Casimir inequalities for a spin-(2, ½, ½, ½) Heisenberg strip with four sites, one triangle and one pendant spin per cell

Each cell n ∈ ℤ has spins aₙ, bₙ, cₙ and dₙ of lengths 2, ½, ½ and ½ (ħ = 1), and

H = Σₙ [4 (aₙ·bₙ + aₙ·dₙ + dₙ·aₙ₊₁ + dₙ·dₙ₊₁) + bₙ·cₙ].

Bound the ground-state energy per cell, e, in exact rationals by adding angular momenta.

Bounds and percentage ranges are rounded outwards (lower ends down, upper ends up), but a fraction's decimal after ≈ is rounded to the nearest. The gap and percentages come from the printed bounds.

Averaged over n, let x = ⟨aₙ·bₙ⟩, y = ⟨aₙ·dₙ + dₙ·aₙ₊₁⟩/2, z = ⟨bₙ·cₙ⟩ and u = ⟨dₙ·dₙ₊₁⟩, so that e = 4x + 8y + z + 4u. A block here is two groups of spins, with one coupling inside each and one between them. The pairs in a group of total length A add up to [A(A + 1) − Σs(s + 1)]/2, and groups of lengths A ≥ B have a scalar product in [−B(A + 1), AB]. A block's lowest level, averaged over its images under the lattice's symmetries, is a linear inequality on the means, and a linear program combines these.

Single bonds give x ≥ −3/2, y ≥ −3/2, z ≥ −3/4 and u ≥ −3/4, so e ≥ −6 − 12 − 3/4 − 3 = −87/4 = −21.75.

Blocks of three spins:
- b₁·(a₁ + c₁) ≥ −½×(5/2 + 1), so x + z ≥ −7/4 (the last optimum had −9/4).
- d₁·(a₁ + a₂) ≥ −½×(4 + 1), so y ≥ −5/4 (was −3/2).
- With d₁ + d₂ of length 0 or 1, a₂·(d₁ + d₂) + 3 d₁·d₂ is at least 0 − 9/4 = −9/4 or −3 + 3/4 = −9/4, so 2y + 3u ≥ −9/4 (was −21/4).
Then e = 3x + (x + z) + (16/3)y + (4/3)(2y + 3u) ≥ −9/2 − 7/4 − 20/3 − 3 = −191/12 ≈ −15.9167. An optimal point is x = −3/2, y = −5/4, z = −1/4, u = 1/12. Such blocks of four, five or six gain nothing in x, y, z and u alone.

Bring in the uncoupled p = ⟨aₙ·aₙ₊₁⟩ and q = ⟨aₙ·dₙ₊₁ + dₙ·aₙ₊₂⟩/2, which must cancel in the end:
- With d₁ + a₂ + a₃ of length ½, 3/2, 5/2, 7/2 or 9/2, 9 d₂·(d₁ + a₂ + a₃) + d₁·a₂ + d₁·a₃ + a₂·a₃ is at least −51/4, −63/4, −71/4, −75/4 or −75/4, so 19y + 9u + p + q ≥ −75/4.
- With d₁ + a₂ of length 3/2 or 5/2, −5 a₃·(d₁ + a₂) + 4 d₁·a₂ is at least −15 − 6 = −21 or −25 + 4 = −21, so 4y − 5p − 5q ≥ −21.
Then e = 3x + (x + z) + (4/23)(2y + 3u) + (80/207)(19y + 9u + p + q) + (16/207)(4y − 5p − 5q) ≥ −9/2 − 7/4 − 9/23 − 500/69 − 112/69 = −1427/92 ≈ −15.5109. An optimal point is x = −3/2, y = −27/23, z = −1/4, u = 3/92, p = 84/23, q = −9/23.

Bring in the uncoupled r = ⟨bₙ·dₙ + dₙ·bₙ₊₁⟩/2 and t = ⟨aₙ·bₙ₊₁ + bₙ·aₙ₊₁⟩/2, which must cancel in the end:
- With d₁ + a₂ + b₂ + a₃ of length 0, 1, 2, 3, 4 or 5, 8 d₂·(d₁ + a₂ + b₂ + a₃) + d₁·a₂ + d₁·b₂ + d₁·a₃ + a₂·b₂ + a₂·a₃ + b₂·a₃ is at least −27/4, −55/4, −63/4, −67/4, −67/4 or −63/4, so x + 17y + 8u + p + q + 9r + t ≥ −67/4.
- With d₁ + a₂ + b₂ of length 1, 2 or 3, −a₃·(d₁ + a₂ + b₂) + d₁·a₂ + d₁·b₂ + a₂·b₂ is at least −2 − 11/4 = −19/4, −4 − 3/4 = −19/4 or −6 + 9/4 = −15/4, so x + y − p − q + r − t ≥ −19/4.
- With a₁ + b₁ + a₂ of length ½, 3/2, 5/2, 7/2 or 9/2, 7 d₁·(a₁ + b₁ + a₂) + a₁·b₁ + a₁·a₂ + b₁·a₂ is at least −45/4, −53/4, −57/4, −57/4 or −53/4, so x + 14y + p + 7r + t ≥ −57/4.
- With a₁ + b₁ of length 3/2 or 5/2, −5 a₂·(a₁ + b₁) + 4 a₁·b₁ is at least −15 − 6 = −21 or −25 + 4 = −21, so 4x − 5p − 5t ≥ −21.
- With d₁ + d₂ of length 0 or 1, −2 b₂·(d₁ + d₂) + d₁·d₂ is at least 0 − 3/4 = −3/4 or −1 + 1/4 = −3/4, so u − 4r ≥ −3/4.
Then e = (73/35)x + (4/11)(x + 17y + 8u + p + q + 9r + t) + (4/11)(x + y − p − q + r − t) + (8/77)(x + 14y + p + 7r + t) + (x + z) + (8/385)(4x − 5p − 5t) + (12/11)(u − 4r) ≥ −219/70 − 67/11 − 19/11 − 114/77 − 7/4 − 24/55 − 9/11 = −679/44 ≈ −15.4318. An optimal point is x = −3/2, y = −41/33, z = −1/4, u = 25/132, p = 130/33, q = −25/33, r = 31/132, t = −31/33.

All two-group blocks of up to six among nine consecutive spins (ordered a₁, b₁, c₁, d₁, a₂, …), with 23 unknowns, give e ≥ −15.3696 from 17 inequalities, a separate certificate that is not printed. The uncoupled p, q, r and t were picked with hindsight, by trying subsets of the means in this program's certificate.

From above, take products of blocks in which two groups at full length are coupled to their least total spin. The projection theorem gives the moments, and a bond between blocks has their product. Periods of 1 and 2 cells were searched.
- Single spins, repeated every cell: point a₁, c₁ up and b₁, d₁ down. Then x = −1, y = −1, z = −1/4 and u = 1/4, so e ≤ −45/4 = −11.25.
- Pairs, repeated every cell: couple a₁ with b₁ to total spin 3/2, pointing up, so that ⟨a₁·b₁⟩ = −3/2, ⟨aᶻ₁⟩ = 9/5 and ⟨bᶻ₁⟩ = −3/10; point c₁ up and d₁ down. Then x = −3/2, y = −9/10, z = −3/20 and u = 1/4, so e ≤ −247/20 = −12.35.
- Up to five spins, repeated every cell: couple a₂ with d₁ + b₂ (spin 1) to total spin 1, pointing up, so that, for example, ⟨d₁·a₂⟩ = −3/2, ⟨aᶻ₂⟩ = 3/2 and ⟨dᶻ₁⟩ = −1/4; point c₁ up. Then x = −3/2, y = (−3/2 − 3/8)/2 = −15/16, z = −1/8 and u = 1/16, so e ≤ −107/8 = −13.375.

Numerically, locally translation-invariant density matrices on 9 spins certify e ≥ −14.991 (2 s for the best cluster tried), and a matrix-product state of bond dimension 32 certifies e ≤ −14.967 (1 s). The gap between the rational bounds −15.3696 (from all two-group blocks) and −107/8 is 1.995, about 13% of |e| ≈ 14.967. By the numerical bounds, the rational lower bound's own error is 18 to 21% of that gap.

The matrix-product state has x = −1.4728, y = −1.1977, z = −0.2084, u = 0.1784, p = 3.2196, q = −0.6028, r = 0.2156 and t = −0.6719 (uncertified). Its excess over −679/44 is the sum of each inequality's slack times its multiplier:

inequality | slack | multiplier | product
x ≥ −3/2 | 0.0272 | 73/35 | 0.0567
x + 17y + 8u + p + q + 9r + t ≥ −67/4 | 0.2288 | 4/11 | 0.0832
x + y − p − q + r − t ≥ −19/4 | 0.3502 | 4/11 | 0.1273
x + 14y + p + 7r + t ≥ −57/4 | 0.0663 | 8/77 | 0.0069
x + z ≥ −7/4 | 0.0688 | 1 | 0.0688
4x − 5p − 5t ≥ −21 | 2.3703 | 8/385 | 0.0493
u − 4r ≥ −3/4 | 0.0660 | 12/11 | 0.0720

These products, from the rounded means, add up to 0.4642.

With coupling J on the x, y and u bonds, e = Jx + 2Jy + z + Ju. Leaving out the uncoupled pairs, the inequalities above give:

J | optimal x, y, z, u | e ≥
0 to 1 | −1, −5/4, −3/4, 1/12 | −3/4 − (41/12)J
1 to 8 | −3/2, −5/4, −1/4, 1/12 | −1/4 − (47/12)J